Weighted clusters for the mixed-field Ising antiferromagnet on the line graph of the CdSO₄ net, J = (1, 1, 1), g = 5, h = 0.6

Spins 1/2 with Pauli matrices X, Y, Z sit on the infinite line graph of the CdSO₄ net (a site on each of its bonds, with two sites joined if those bonds meet). Its 3D cell has four sites (A1, A2, B1, B2), and B1(−1,0,0) is B1 shifted by (−1,0,0) cells. Each cell's twelve bonds form three symmetry classes:
class 1, J₁ = 1: A1–B1, A1–B1(−1,0,0), A1–B2(0,0,−1), A1–B2(−1,0,−1), A2–B1, A2–B1(0,1,0), A2–B2, A2–B2(0,1,0) (making a connected net)
class 2, J₂ = 1: A1–A1(1,0,0), A2–A2(0,1,0) (making chains)
class 3, J₃ = 1: B1–B2, B1–B2(0,0,−1) (making chains)
H = Σ J ZᵢZⱼ − h Σ Xᵢ − g Σ Zᵢ counts each bond once, with g = 5 and h = 0.6. Bound the ground-state energy per site, e.

Bounds are rounded outwards (lower ones down, upper ones up). Gaps and percentages come from the printed numbers.

Let z₁, z₂, z₃ be the means of ⟨ZZ⟩ over each class, x(A), x(B) those of ⟨X⟩ over each letter's sites and m(A), m(B) those of ⟨Z⟩ over each letter's sites. Then e = 2z₁ + 0.5 z₂ + 0.5 z₃ − 0.3 x(A) − 0.3 x(B) − 2.5 m(A) − 2.5 m(B). A site's X term anticommutes with its half of its bonds plus its Z term, of norm 8 at an A site and 8 at a B site. Their squares add, so e ≥ −(1/2)√(0.6² + 8²) − (1/2)√(0.6² + 8²) ≥ −8.0225.

Any state bounds e from above. These repeat a unit along the given cell vectors, perhaps with commuting or disjoint gates on top, so that interval arithmetic can evaluate them on the infinite lattice.
optimized unit | repeated by | e ≤
four unentangled spins | (1,0,0) (0,1,0) (0,0,1) | −2.5904
four spins with 12 commuting gates exp(−iθSᶻSᶻ), one a bond, in local axes | (1,0,0) (0,1,0) (0,0,1) | −2.5972
one 16-site cluster | (2,0,0) (1,0,−1) (0,2,0) | −2.5955
one 16-site cluster joined by three 4-site gates | (1,1,0) (1,−1,1) (1,−1,−1) | −2.6012

For Anderson's cluster bound, spread one cell's total couplings, 8 for z₁, 2 for z₂, 2 for z₃, −1.2 for x(A), −1.2 for x(B), −10 for m(A) and −10 for m(B), over the matching terms in a cluster, to make an operator W. Averaged over its symmetry copies, ⟨W⟩ = 4e in the ground state, so e ≥ λ/4 for its lowest eigenvalue λ. The weights can be tuned, and other terms added with weights that cancel over equivalent places, since neither changes that average. These are five of 38 clusters tried with tuned weights, each the best trade-off of bound and simplicity in its size range, except III, picked as a weaker contrast:
I, a tetrahedron with two of its twelve neighbours: A2, B1, B2, A2(0,−1,0), A1, A1(1,0,0)
II, B1 with its six neighbours: B1, B2, B2(0,0,−1), A1, A2, A1(1,0,0), A2(0,−1,0)
III, a tetrahedron with four of its twelve neighbours: A2, B1, B2, A2(0,−1,0), A1, A1(1,0,0), A1(0,0,1), A1(1,0,1)
IV, B1 with its six neighbours and four further sites: B1, B2, B2(0,0,−1), A1, A2, A1(1,0,0), A2(0,−1,0), A1(−1,0,0), A2(0,1,0), A1(2,0,0), A2(0,−2,0)
V, A1 with its six neighbours and six further sites: A1, A1(1,0,0), A1(−1,0,0), A1(2,0,0), A1(−2,0,0), B1, B1(−1,0,0), B2(0,0,−1), B2(−1,0,−1), B1(1,0,0), B1(−2,0,0), B2(1,0,−1), B2(−2,0,−1)

The table has certified lower bounds on e, with the number of free weights in brackets. The gap is from a row's best bound to the best trial state's energy, relative to that energy's magnitude, 2.6012.
cluster | sites | bonds by class | equal weights | tuned weights | added pair terms | added three-site terms | gap | seconds
I | 6 | 6+2+1 | −3.2208 | −2.6942 (7) | −2.6762 (20) | −2.6762 (58) | 2.9% | 0.3
II | 7 | 8+2+2 | −3.3878 | −2.6752 (3) | −2.6697 (8) | −2.6696 (22) | 2.6% | 0.3
III | 8 | 8+3+1 | −2.7475 | −2.6901 (4) | −2.6708 (12) | −2.6704 (36) | 2.7% | 0.8
IV | 11 | 8+6+2 | −4.2018 | −2.6697 (6) | −2.6516 (21) | −2.6506 (81) | 1.9% | 32
V | 13 | 16+4+4 | −3.0623 | −2.6678 (11) | −2.6674 (64) | not run | 2.5% | 65
On IV, tuned weights close 96% of the gap from −4.2018, added pair terms 1.1% and added three-site terms 0.062%.

Number the sites of II from 1 to 7. Each row's terms share its weight evenly.
for | terms | equal weight | mean in a ground state of that W | tuned weight
z₁ | 1–4, 1–5, 1–6, 1–7 | 4 | −0.968 | 5.6
z₁ | 2–5, 2–7, 3–4, 3–6 | 4 | 0.966 | 2.4
z₂ | 4–6, 5–7 | 2 | 0.961 | 2
z₃ | 1–2, 1–3 | 2 | −0.973 | 2
x(A) | 4, 5, 6, 7 | −1.2 | 0.197 | −1.2
x(B) | 1 | −0.4 | 0.160 | −1.1
x(B) | 2, 3 | −0.8 | 0.169 | −0.1
m(A) | 4, 5, 6, 7 | −10 | 0.980 | −10
m(B) | 1 | −10/3 | −0.987 | −6.7
m(B) | 2, 3 | −20/3 | 0.986 | −3.3
Equal weights let m(B) be −0.987 on site 1 but 0.986 on the equivalent site 2. Tuning gives these two terms the weights −6.7 and −1.7, and both means become 0.600 in a mixture of the tuned W's lowest states. With these rounded weights, interval Cholesky factorization proves W ≥ −10.7023, so e ≥ −2.6756. The table's −2.6752 comes from a separate certificate, with the weights tuned to seven decimals.

That optimum still tells apart operators that the lattice makes equivalent. Added terms equalize the set below, the best of up to four tried, using one of the five further free weights.
added terms | mean beforehand | weight
Y₁Y₄, Y₁Y₅, Y₁Y₆, Y₁Y₇ | 0.189 | −0.29
Y₃Y₄, Y₂Y₅, Y₃Y₆, Y₂Y₇ | 0.322 | 0.29
The ten earlier weights are now 4.86, 3.14, 2, 2, −1.2, −0.92, −0.28, −10, −6.02, −3.98. With this rounding, W ≥ −10.6826, so e ≥ −2.6707, a gain of 0.0049. The table's −2.6697 comes from a separate certificate, with all eight free weights tuned to seven decimals.

The best lower bound is the table's entry for IV with added three-site terms, whose certificate isn't printed. So −2.6506 ≤ e ≤ −2.6012, which is 0.0108 to 0.0602 below the unentangled state's −2.5904. Diagonalizing 16 sites with periods (1,1,0) (1,−1,1) (1,−1,−1) gives an uncertified −2.6334.
uncertified mean | optimum of cluster IV | best trial state | difference × coefficient in e
z₁ | 0.1705 | 0.1457 | −0.0496
z₂ | 0.3298 | 0.8441 | 0.2572
z₃ | 0.0089 | −0.5527 | −0.2808
x(A) | 0.5165 | 0.3172 | 0.0598
x(B) | 0.5376 | 0.5287 | 0.0027
m(A) | 0.6519 | 0.9202 | −0.6708
m(B) | 0.4859 | 0.1936 | 0.7308
The last column adds up to 0.0493, which differs from cluster IV's gap of 0.0494 owing to rounding.

Retuning cluster IV, without added terms, at other values of g gives these bounds, beside some of its uncertified means:
g | e ≥ | m(A) | m(B)
2 | −1.3766 | 0.23 | 0.26
3 | −1.7076 | 0.42 | 0.39
4 | −2.1543 | 0.52 | 0.44
6 | −3.3097 | 0.76 | 0.73
7 | −4.1453 | 0.91 | 0.90
9 | −6.0587 | 0.98 | 0.98
Used as a trial state at another g, the original ground state has energy e + (−0.5 m(A) − 0.5 m(B))(g − 5), which can't be below that row's bound. Since e ≤ −2.6012, g = 6 gives 0.5 m(A) + 0.5 m(B) ≤ (−3.3097 + 2.6012)/(−1) ≤ 0.709 and g = 4 gives 0.5 m(A) + 0.5 m(B) ≥ (−2.1543 + 2.6012)/1 ≥ 0.446.